Bounds on the spin states of a linear trimer of face-sharing t₂g ions with two electrons

The cluster has nine orbitals and two electrons, with model parameters in eV:
- ions A and C: orbitals a, e and e′ at ε = 0; U = 3, J = 0.7
- ion B: orbitals a, e and e′ at ε = −0.5; U = 3, J = 0.7
Each atom has Σ εᵢnᵢ + U Σ nᵢ↑nᵢ↓, plus Kanamori's (U − 5J/2)nᵢnⱼ − 2J Sᵢ·Sⱼ + J(c†ᵢ↑c†ᵢ↓cⱼ↓cⱼ↑ + h.c.) for each pair of its orbitals. The hopping −t Σσ (c†ᵢσ cⱼσ + h.c.) has t = 0.6 for A(a)–B(a) and B(a)–C(a); t = −0.15 for A(e)–B(e), A(e′)–B(e′), B(e)–C(e) and B(e′)–C(e′).

E(S) is this finite model's lowest energy with total spin S, measured from −0.5 eV, the rounded minimum without hopping. Which spin is lowest, and how much of the Hilbert space does a proof need?

Bounds are rounded outwards (lower ones down, upper ones up). Differences and percentages come from the printed numbers.

Write n(s) for an atom with n electrons and spin s. The atomic multiplets used below are
- A and C: 0(0) at 0; 1(1/2) at 0; 2(1) at 0.9; 2(0) at 2.3 and 4.4
- B: 0(0) at 0; 1(1/2) at −0.5; 2(1) at −0.1; 2(0) at 1.3 and 3.4

Sort the states of spin S into classes by the multiplet on each atom, merging classes that differ by a symmetry of the bond pattern. If a state's parts have lengths xₖ, then ⟨H⟩ ≥ Σ fₖxₖ² − 2Σ τₖₗxₖxₗ, where fₖ is class k's atomic energy and τₖₗ, for l < k, is the norm of the hopping between two classes. So this comparison matrix's lowest eigenvalue bounds E(S) from below. H also conserves the parity of the electron count in each of {A(a), B(a), C(a)}, {A(e), B(e), C(e)} and {A(e′), B(e′), C(e′)}, so each parity sector can have its own matrix, and E(S) is at least the least of their bounds. Numerically a lowest state lies in (even, even, even) for S = 0 and (odd, odd, even) for S = 1. There the matrix has six classes for S = 0 and four classes for S = 1.

class | A B C | f | τ to earlier rows, S = 0 | τ to earlier rows, S = 1 | x² at the bound, S = 0 | true weight
1 | 1(1/2) 1(1/2) 0(0) | 0 | – | – | 0.681 | 0.679
2 | 0(0) 2(1) 0(0) | 0.4 | no such state | 0.875 to 1 | – | –
3 | 1(1/2) 0(0) 1(1/2) | 0.5 | 0.849 to 1 | 0.618 to 1 | 0.196 | 0.201
4 | 2(1) 0(0) 0(0) | 1.4 | no such state | 0.618 to 1 | – | –
5 | 0(0) 2(0) 0(0) | 1.8 | 0.995 to 1 | no such state | 0.081 | 0.081
6 | 2(0) 0(0) 0(0) | 2.8 | 0.704 to 1 | no such state | 0.022 | 0.022
7 | 0(0) 2(0) 0(0) | 3.9 | 0.735 to 1 | no such state | 0.015 | 0.013
8 | 2(0) 0(0) 0(0) | 4.9 | 0.520 to 1 | no such state | 0.005 | 0.004

With their entries unrounded, the matrices' lowest eigenvalues are at least −1.0805 and −0.9761. Next, keep all states below a cut in f. Alone they give an upper bound. Keeping their coupling to the rest, whose own block is replaced by floors from its comparison matrix, gives a lower bound. For S = 0 the cuts keep 27 and 42 of 45 states. The last row is a verified diagonalization, and the others took 0.07 s in all.

method | E(0) | E(1)
classes by charge alone | ≥ −1.121 | ≥ −1.108
classes by multiplet | ≥ −1.081 | ≥ −1.108
classes by multiplet and parity | ≥ −1.081 | ≥ −0.977
cut at 1 eV | [−1.060, −0.634] | [−0.815, −0.758]
cut at 3 eV | [−1.060, −0.970] | [−0.815, −0.814]
all states | [−1.0598, −1.0597] | [−0.8145, −0.8144]

For S = 0 the multiplet bound in the sector shown misses the last row's upper end by 0.0208 eV, or 2.0% of |E(0)|, which measures the gain from hopping. Making the true state's couplings between classes all negative changes nothing, so the slack comes from its parts not attaining the norms and floors. The ground state is a singlet, and the triplet is 245.2 to 245.4 meV higher. Given its upper bound, the rows down to classes by multiplet and parity already exclude the other spin shown.

With every hopping scaled, the bound by multiplet and parity and a numerical eigenvector give these brackets.

factor | E(0) | E(1) | width/|E(0)|
0.25 | [−0.1263, −0.1241] | [−0.142, −0.112] | 1.8%
0.5 | [−0.3964, −0.3893] | [−0.399, −0.326] | 1.8%
1.5 | [−1.844, −1.806] | [−1.576, −1.323] | 2.1%
2 | [−2.645, −2.589] | [−2.183, −1.841] | 2.2%